Weighted Anderson clusters for a spin-(½, 1, ½, ½) Heisenberg strip with four sites and two squares per cell

Each cell n ∈ ℤ has spins aₙ, bₙ, cₙ and dₙ of lengths ½, 1, ½ and ½ (ħ = 1), and

H = Σₙ [0.5 (aₙ·bₙ + aₙ·aₙ₊₁ + bₙ·dₙ + cₙ·bₙ₊₁) + aₙ·cₙ + dₙ·aₙ₊₁].

Bound the ground-state energy per cell, e, by sharing each coupling among its copies in a finite cluster, equally and then optimally.

Gaps and percentage ranges come from the printed, rounded bounds, and the ranges are rounded outwards (lower ends down, upper ends up).

If the translates of K add up to H, then e is at least K's lowest level. All bounds are verified and rounded outwards. On the consecutive sites a₁, b₁, c₁, d₁, a₂, b₂ (written a₁…b₂), equal shares give

K = (1/4) (a₁·b₁ + a₂·b₂) + a₁·c₁ + d₁·a₂ + (1/2) (a₁·a₂ + b₁·d₁ + c₁·b₂).

The sectors of K begin at −2.202 for total spin 0 (6 multiplets), −2.082 for 1 (13), −1.718 for 2 (11), −0.361 for 3 (5) and 1.375 for 4 (1). So e ≥ −2.202.

On a₁…c₂, equal shares give

K = (1/4) (a₁·b₁ + a₂·b₂) + (1/2) (a₁·c₁ + a₂·c₂ + a₁·a₂ + b₁·d₁ + c₁·b₂) + d₁·a₂.

The sectors of K begin at −2.117 for total spin ½ (19 multiplets), −1.930 for 3/2 (24), −1.432 for 5/2 (16), −0.399 for 7/2 (6) and 1.375 for 9/2 (1). So e ≥ −2.117.

The lowest multiplet has ⟨a₁·b₁⟩ = −0.79 and ⟨a₂·b₂⟩ = −0.49; ⟨a₁·c₁⟩ = −0.30 and ⟨a₂·c₂⟩ = −0.40. To first order, moving part of a positive coupling to a copy with a higher mean raises the level, though the joint optimum need not follow this for every copy. Optimizing and rounding gives

K = 0.5 a₂·b₂ + 0.4 a₁·c₁ + 0.6 a₂·c₂ + d₁·a₂ + 0.5 a₁·a₂ + 0.5 b₁·d₁ + 0.5 c₁·b₂.

The sectors of K begin at −2.0814 for total spin ½, −1.985 for 3/2, −1.551 for 5/2, −0.630 for 7/2 and 1.375 for 9/2. So e ≥ −2.082.

Matrix-product states of bond dimension χ give e ≤ −1.654 (χ = 2), −1.864 (χ = 4), −1.907 (χ = 8), −1.913 (χ = 16) and −1.916 (χ = 32 to 48). For 10 of the 20 clusters tried, picked by their results, the table has the lower bound with equal shares, that level's total spin, and the bound with optimized shares. A gap is the distance to −1.916 as a fraction of |e| ≈ 1.916.

cluster | spins | states | equal shares | total spin | gap | optimized | gap | time
a₁…b₂ | 6 | 144 | −2.202 | 0 | 15% | −2.202 | 15% | 0.02 s
a₁…c₂ | 7 | 288 | −2.117 | ½ | 10% | −2.082 | 8.7% | 0.03 s
a₁…d₂ | 8 | 576 | −2.149 | 0 | 12% | −2.062 | 7.6% | 0.05 s
b₁…b₃ | 9 | 1728 | −2.108 | 1 | 10% | −2.009 | 4.9% | 0.07 s
c₁…d₃ | 10 | 2304 | −2.095 | 0 | 9.3% | −2.032 | 6.1% | 0.1 s
d₁…a₄ | 10 | 2304 | −2.080 | 0 | 8.6% | −2.012 | 5.0% | 0.1 s
a₁…b₃ | 10 | 3456 | −2.060 | ½ | 7.5% | −1.986 | 3.7% | 0.1 s
b₁…c₃ | 10 | 3456 | −2.016 | 3/2 | 5.2% | −1.992 | 4.0% | 0.1 s
a₁…c₃ | 11 | 6912 | −2.023 | 1 | 5.6% | −1.975 | 3.1% | 0.3 s
c₁…b₄ | 12 | 13824 | −2.043 | ½ | 6.6% | −1.970 | 2.8% | 0.7 s

So −1.970 ≤ e ≤ −1.916. The lower bound comes from the row c₁…b₄, whose shares are listed below. The cluster c₁…d₃, which cuts a₁·c₁, a₁·a₂, b₁·d₁ on the left and d₃·a₄, a₃·a₄, c₃·b₄ on the right, leaves an optimized gap of 0.116, which is 1.7 times the 0.070 of a₁…b₃, which cuts d₀·a₁, a₀·a₁, c₀·b₁ on the left and a₃·c₃, a₃·a₄, b₃·d₃ on the right. On b₁…b₃ optimizing gains 0.099. With the rest kept equal, reweighting aₙ·bₙ, bₙ·dₙ and cₙ·bₙ₊₁ alone recovers 66% of the unrounded gain; dₙ·aₙ₊₁ alone, 17% (separate gains need not add up).

On c₁…b₄, the rounded shares below, listed from left to right, prove e ≥ −1.970. At the optimum, some state of the lowest level gives all copies of a term one mean. The means are uncertified.

term | copies' means at equal shares | new shares | common mean at the optimum | trial state
aₙ·bₙ | −0.39, −0.53, −0.76 | 0.09, 0.42, −0.01 | −0.582 | −0.578
aₙ·cₙ | −0.46, −0.46 | 0.22, 0.78 | −0.377 | −0.372
dₙ·aₙ₊₁ | −0.44, −0.26, −0.37 | 0.12, 0.82, 0.06 | −0.372 | −0.372
aₙ·aₙ₊₁ | −0.21, −0.28 | 0.29, 0.21 | −0.252 | −0.218
bₙ·dₙ | −0.88, −0.84 | 0.34, 0.16 | −0.809 | −0.776
cₙ·bₙ₊₁ | −0.95, −0.68, −0.72 | 0.06, 0.21, 0.23 | −0.797 | −0.775

The classical energy is −1.375, so fluctuations deepen it by 39.3 to 43.3%. Linear spin-wave theory gives −1.8644, above [−1.970, −1.916].

With coupling J on aₙ·bₙ, aₙ·aₙ₊₁, bₙ·dₙ and cₙ·bₙ₊₁, the cluster a₁…c₂ has these rounded best shares. The upper bounds use χ ≤ 16.

J | equal-share bound | shares of aₙ·bₙ | aₙ·cₙ | e ≥ | e ≤
0.25 | −1.506 | 0, 0.25 | 0.3, 0.7 | −1.465 | −1.376
0.75 | −2.819 | 0.1, 0.65 | 0.5, 0.5 | −2.789 | −2.526
1 | −3.559 | 0.25, 0.75 | 0.5, 0.5 | −3.535 | −3.169
1.5 | −5.090 | 0.3, 1.2 | 0.4, 0.6 | −5.071 | −4.494